Weighted Anderson clusters for the spin-1 Heisenberg chain

Each site n ∈ ℤ has a spin Sₙ of length 1 (ħ = 1), and

H = Σₙ Sₙ·Sₙ₊₁.

Bound the ground-state energy per site, e, by sharing each coupling among its copies in a finite cluster, equally and then optimally.

Gaps and percentage ranges come from the printed, rounded bounds, and the ranges are rounded outwards (lower ends down, upper ends up).

If the translates of K add up to H, then e is at least K's lowest level. All bounds are verified and rounded outwards. On S₁S₂, equal shares give

K = S₁·S₂.

The sectors of K begin at −2 for total spin 0 (1 multiplet), −1 for 1 (1) and 1 for 2 (1). So e ≥ −2.

On S₁…S₅, equal shares give

K = (1/4) (S₁·S₂ + S₂·S₃ + S₃·S₄ + S₄·S₅).

The lowest sectors of K begin at −1.321 for total spin 0 (6 multiplets), −1.458 for 1 (15), −1.101 for 2 (15) and −0.594 for 3 (10). So e ≥ −1.458.

The lowest multiplet has ⟨S₁·S₂⟩ = −1.59, ⟨S₂·S₃⟩ = −1.32, ⟨S₃·S₄⟩ = −1.32 and ⟨S₄·S₅⟩ = −1.59. To first order, moving part of a positive coupling to a copy with a higher mean raises the level. Optimizing and rounding gives

K = (1/6) S₁·S₂ + (1/3) S₂·S₃ + (1/3) S₃·S₄ + (1/6) S₄·S₅.

The lowest sectors of K begin at −1.347 for total spin 0, −1.437 for 1, −1.178 for 2 and −0.806 for 3. So e ≥ −1.437.

Matrix-product states of bond dimension χ give e ≤ −1.348 (χ = 2), −1.373 (χ = 4), −1.4010 (χ = 8) and −1.4014 (χ = 16 to 48). The table has each cluster's lower bound with equal shares, that level's total spin, and the bound with optimized shares. A gap is the distance to −1.4014 as a fraction of |e| ≈ 1.4014.

cluster | states | equal shares | total spin | gap | optimized | gap | time
S₁S₂ | 9 | −2 | 0 | 43% | −2 | 43% | 0.01 s
S₁S₂S₃ | 27 | −1.5 | 1 | 7.0% | −1.5 | 7.0% | 0.01 s
S₁…S₄ | 81 | −1.549 | 0 | 11% | −1.5 | 7.0% | 0.01 s
S₁…S₅ | 243 | −1.458 | 1 | 4.0% | −1.437 | 2.5% | 0.03 s
S₁…S₆ | 729 | −1.475 | 0 | 5.3% | −1.437 | 2.5% | 0.1 s
S₁…S₇ | 2187 | −1.440 | 1 | 2.8% | −1.418 | 1.2% | 0.2 s
S₁…S₈ | 6561 | −1.447 | 0 | 3.3% | −1.418 | 1.2% | 0.5 s
S₁…S₉ | 19683 | −1.430 | 1 | 2.0% | −1.4102 | 0.63% | 2 s

So −1.4102 ≤ e ≤ −1.4014. The lower bound comes from the row S₁…S₉, whose shares are listed below. Optimized, S₁…S₇ already beats the −1.430 of nine spins with equal shares.

On S₁…S₉, the rounded shares below, listed from left to right, prove e ≥ −1.4102. At the optimum, some state of the lowest level gives all copies of a term one mean. The means are uncertified.

term | copies' means at equal shares | new shares | common mean at the optimum | trial state
Sₙ·Sₙ₊₁ | −1.62, −1.29, −1.43, −1.38, −1.38, −1.43, −1.29, −1.62 | 0.04, 0.1, 0.16, 0.2, 0.2, 0.16, 0.1, 0.04 | −1.410 | −1.401

The classical energy is −1, so fluctuations deepen it by 40.1 to 41.1%. Linear spin-wave theory gives −1.3634, above [−1.4102, −1.4014].